Anticommutation bounds for the Γ model on a 14-site fragment of the square lattice

With Pauli matrices X, Y, Z on 14 sites, H is the sum of
YᵢZⱼ + ZᵢYⱼ on i–j = 1–3, 4–6, 5–7, 8–10, 9–11, 12–14
XᵢZⱼ + ZᵢXⱼ on i–j = 1–2, 3–4, 5–6, 7–8, 9–10, 11–12, 13–14
XᵢYⱼ + YᵢXⱼ on i–j = 2–4, 3–5, 6–8, 7–9, 10–12, 11–13
Bound its lowest eigenvalue E₀.

Bounds, including those on the stars' eigenvalues, are rounded outwards (lower ones down, upper ones up). Percentages come from the printed bounds.

The 38 terms alone give E₀ ≥ −38×1 = −38. If strings P anticommute in pairs, (Σ cP)² = Σ c². Split H into such groups, and add up their minima:
  Y₁Z₃ + Z₁X₂ ≥ −√2
  Z₁Y₃ + X₁Z₂ ≥ −√2
  Y₄Z₆ + X₃Z₄ + Y₂X₄ ≥ −√3
  Z₄Y₆ + Z₃X₄ + X₂Y₄ ≥ −√3
  Y₅Z₇ + Z₅X₆ + Y₃X₅ ≥ −√3
  Z₅Y₇ + X₅Z₆ + X₃Y₅ ≥ −√3
  Y₈Z₁₀ + X₇Z₈ + Y₆X₈ ≥ −√3
  Z₈Y₁₀ + Z₇X₈ + X₆Y₈ ≥ −√3
  Y₉Z₁₁ + Z₉X₁₀ + Y₇X₉ ≥ −√3
  Z₉Y₁₁ + X₉Z₁₀ + X₇Y₉ ≥ −√3
  Y₁₂Z₁₄ + X₁₁Z₁₂ + Y₁₀X₁₂ ≥ −√3
  Z₁₂Y₁₄ + Z₁₁X₁₂ + X₁₀Y₁₂ ≥ −√3
  X₁₃Z₁₄ + X₁₁Y₁₃ ≥ −√2
  Z₁₃X₁₄ + Y₁₁X₁₃ ≥ −√2
So E₀ ≥ −4×√2 − 10×√3 ≥ −22.978.

Or split H into stars, each with half of each of one site's bonds. Their lowest eigenvalues are at least −1.367 for {1,2,13,14} and −1.708 for {3…12}, so E₀ ≥ −22.548.

From above, take a stabilizer state with Z₁Y₃ = Y₄Z₆ = Z₉Y₁₁ = Y₁₂Z₁₄ = Z₁X₂ = X₅Z₆ = X₇Z₈ = Z₇X₈ = Z₉X₁₀ = X₁₃Z₁₄ = X₂Y₄ = X₁₀Y₁₂ = −1. Then Y₃X₅ = Z₁Y₃·Y₄Z₆·Z₁X₂·X₅Z₆·X₂Y₄ = −1 and Y₁₁X₁₃ = Z₉Y₁₁·Y₁₂Z₁₄·Z₉X₁₀·X₁₃Z₁₄·X₁₀Y₁₂ = −1. The other 24 terms average 0, as each anticommutes with one of these (Y₁Z₃ with Z₁X₂, Z₄Y₆ with X₅Z₆, Y₅Z₇ with X₅Z₆, Z₅Y₇ with X₅Z₆, Y₈Z₁₀ with X₇Z₈, Z₈Y₁₀ with Z₇X₈, Y₉Z₁₁ with Z₉X₁₀, Z₁₂Y₁₄ with X₁₃Z₁₄, …). So E₀ ≤ −14×1 = −14.

A Lanczos vector on 16,384 states certifies E₀ ≤ −18.90845. Relative to that upper bound, the groups are 22% off, the stars 19% and the stabilizer state 26%. A moment bound minimizes ⟨H⟩ requiring only ⟨O†O⟩ ≥ 0, for O in the span of 1 and:
  the 42 single Paulis (140 moments after symmetry): no gain over −38
  the 38 terms, knowing only which anticommute (Lovász): E₀ ≥ −22.930, 21% off
  the terms, with their true products (329 moments, 0.1 s): E₀ ≥ −22.930, 21% off
  + all strings on a site or bond (1538 moments, 1 s): E₀ ≥ −20.045, 6.0% off
  + products of touching terms (4005 moments, 16 s): E₀ ≥ −19.257, 1.8% off

Uncertified means of each type of term:
term | Lovász | last relaxation | a ground state
YZ | −0.591 | −0.572 | −0.554
ZY | −0.591 | −0.572 | −0.554
XZ | −0.624 | −0.394 | −0.401
ZX | −0.624 | −0.394 | −0.401
XY | −0.591 | −0.572 | −0.554
YX | −0.591 | −0.572 | −0.554